The order of the levels of a one-electron model of Ge⁸⁺

In the continuum in three dimensions, H = −½∇² + V(r) in atomic units, with V(r) = −(9 + 23/(1 + 3.6(e^(1.4r) − 1)))/r. The parameters are round model values. A level's label starts with its number of radial nodes plus ℓ + 1. In what order do the bound levels come, as 24 spin-½ particles fill them, and how short a proof does each step have?

Bounds are rounded outwards (lower ones down, upper ones up), and each staircase's heights away from the curve that it bounds, sometimes with an extra margin. Gaps between levels come from the printed numbers.

At a fixed energy ε, w = √r times the radial function obeys w″ = Qw in the variable ln r, with Q = (ℓ + ½)² + 2r²(V − ε). By Sturm's theorem its zeros count the sector's levels below ε, and raising Q can only remove zeros. So a staircase above Q can prove that one level is below ε, and a staircase below Q that the next is above. The table lists consecutive levels from a validated integration, with the running number of states. It then gives the gap to the next level, between the middles of their intervals and relative to the lower one's binding energy, a separating ε, and the fewest steps found for the two staircases, with at most 60 each and round radii.

level | E between | states | gap | ε | steps
1s | −415.1 and −415.0 | 2 | 85% | −169 | 5 + 4
2s | −63.49 and −63.48 | 4 | 7.6% | – | none found
2p | −58.68 and −58.67 | 10 | 72% | −38 | 7 + 6
3s | −16.49 and −16.48 | 12 | 10% | – | none found
3p | −14.77 and −14.76 | 18 | 20% | −13 | 27 + 12
3d | −11.75 and −11.74 | 28 | 48% | −9 | 8 + 13
4s | −6.142 and −6.141 | 30 | 10% | – | none found
4p | −5.523 and −5.522 | 36 | 19% | −4.8 | 26 + 29
4d | −4.497 and −4.496 | 46 | – | – | –
In this model the 24 particles leave four places free in 3d.

Three of these pairs of staircases are written out below. On a step of height ±k², let a be k times its length in ln r. Then y = w′/w becomes k(y + k tanh a)/(k + y tanh a) for +k², and k(y − k tan a)/(k + y tan a) for −k². A finite first step starts w at y = k, and the last step adds a zero if it's entered with y < −k. A wall is an infinitely high step, which starts w at zero or ends the count. Each row gives the radius where a step ends, its height (proved in interval arithmetic), a, the new y and the zeros so far. The proof itself uses unrounded a and y.

For 2p < −38, Q = 2.25 − 18r + 76r² − 230r/(18e^(1.4r) − 13), and a staircase above Q must give at least one zero:
r | height | a | y | zeros
0.044 | 2.26 | – | 1.503 | 0
0.077 | −0.04 | 0.1119 | 0.8027 | 0
0.115 | −1.19 | 0.4376 | 0.2175 | 0
0.25 | −2.06 | 1.115 | −2.068 | 0
0.34 | 0.03 | 0.05326 | −5.646 | 0
0.59 | 13.26 | 2.007 | 4.306 | 1
∞ | wall | – | – | 1

For 3s > −38, Q = 0.25 − 18r + 76r² − 230r/(18e^(1.4r) − 13), and a staircase below Q must give at most two zeros:
r | height | a | y | zeros
0.0025 | 0.09 | – | 0.3000 | 0
0.0076 | −0.22 | 0.5215 | 0.02231 | 0
0.016 | −0.7 | 0.6228 | −0.5677 | 0
0.0295 | −1.4 | 0.7239 | −2.802 | 0
0.43 | −4.61 | 5.753 | −0.8743 | 2
∞ | 1.58 | – | k ≈ 1.257 | 2

For 3p < −13, Q = 2.25 − 18r + 26r² − 230r/(18e^(1.4r) − 13), and a staircase above Q must give at least two zeros:
r | height | a | y | zeros
0.016 | 2.26 | – | 1.503 | 0
0.026 | 1.29 | 0.5514 | 1.246 | 0
0.035 | 0.75 | 0.2574 | 1.075 | 0
0.043 | 0.29 | 0.1109 | 0.9293 | 0
0.051 | −0.09 | 0.05119 | 0.7888 | 0
0.059 | −0.45 | 0.09775 | 0.6482 | 0
0.068 | −0.79 | 0.1262 | 0.4901 | 0
0.077 | −1.15 | 0.1333 | 0.3263 | 0
0.088 | −1.49 | 0.1630 | 0.1203 | 0
0.098 | −1.88 | 0.1476 | −0.08244 | 0
0.11 | −2.21 | 0.1717 | −0.3436 | 0
0.125 | −2.57 | 0.2049 | −0.7083 | 0
0.14 | −2.99 | 0.1960 | −1.145 | 0
0.16 | −3.37 | 0.2451 | −1.900 | 0
0.285 | −3.83 | 1.130 | 5.719 | 1
0.46 | −5.5 | 1.123 | 0.1382 | 1
0.51 | −5.1 | 0.2330 | −0.3920 | 1
0.56 | −4.55 | 0.1995 | −0.8551 | 1
0.61 | −3.84 | 0.1676 | −1.281 | 1
0.67 | −2.8 | 0.1570 | −1.759 | 1
0.73 | −1.57 | 0.1075 | −2.233 | 1
0.8 | 0.13 | 0.03302 | −2.791 | 1
0.89 | 2.7 | 0.1752 | −3.553 | 1
1 | 6.42 | 0.2953 | −4.728 | 1
1.2 | 14.79 | 0.7012 | −9.376 | 1
1.75 | 48.32 | 2.623 | 7.463 | 2
∞ | wall | – | – | 2

For 3d > −13, Q = 6.25 − 18r + 26r² − 230r/(18e^(1.4r) − 13), and a staircase below Q must give no zeros:
r | height | a | y | zeros
0.089 | 2.08 | – | 1.442 | 0
0.125 | 1 | 0.3397 | 1.202 | 0
0.155 | 0.27 | 0.1118 | 1.002 | 0
0.19 | −0.4 | 0.1288 | 0.7635 | 0
0.23 | −0.99 | 0.1901 | 0.4984 | 0
0.275 | −1.44 | 0.2144 | 0.2174 | 0
0.5 | −1.8 | 0.8021 | −1.002 | 0
0.59 | −1.2 | 0.1813 | −1.445 | 0
0.68 | −0.15 | 0.05498 | −1.845 | 0
0.81 | 1.38 | 0.2055 | −2.358 | 0
1.05 | 4.39 | 0.5437 | −2.983 | 0
∞ | 12.31 | – | k ≈ 3.509 | 0

For 3d < −9, Q = 6.25 − 18r + 18r² − 230r/(18e^(1.4r) − 13), and a staircase above Q must give at least one zero:
r | height | a | y | zeros
0.11 | 6.26 | – | 2.502 | 0
0.18 | 1.33 | 0.5680 | 1.463 | 0
0.25 | −0.48 | 0.2276 | 0.8749 | 0
0.33 | −1.7 | 0.3620 | 0.3039 | 0
0.64 | −2.6 | 1.068 | −1.957 | 0
0.88 | 0.2 | 0.1424 | −4.974 | 0
1.5 | 17.18 | 2.210 | 5.408 | 1
∞ | wall | – | – | 1

For 4s > −9, Q = 0.25 − 18r + 18r² − 230r/(18e^(1.4r) − 13), and a staircase below Q must give at most three zeros:
r | height | a | y | zeros
0.002 | 0.12 | – | 0.3464 | 0
0.0049 | −0.06 | 0.2195 | 0.2218 | 0
0.0092 | −0.32 | 0.3564 | 0.009782 | 0
0.0145 | −0.63 | 0.3611 | −0.2886 | 0
0.0215 | −1.02 | 0.3978 | −0.8104 | 0
0.035 | −1.73 | 0.6409 | −3.315 | 0
0.1 | −4.36 | 2.192 | −0.1239 | 1
0.145 | −5.67 | 0.8848 | −3.238 | 1
0.84 | −9.21 | 5.331 | 0.4099 | 3
1.05 | −6.44 | 0.5663 | −1.091 | 3
1.3 | −2.51 | 0.3384 | −2.176 | 3
1.85 | 4.22 | 0.7248 | −2.631 | 3
∞ | 26.67 | – | k ≈ 5.164 | 3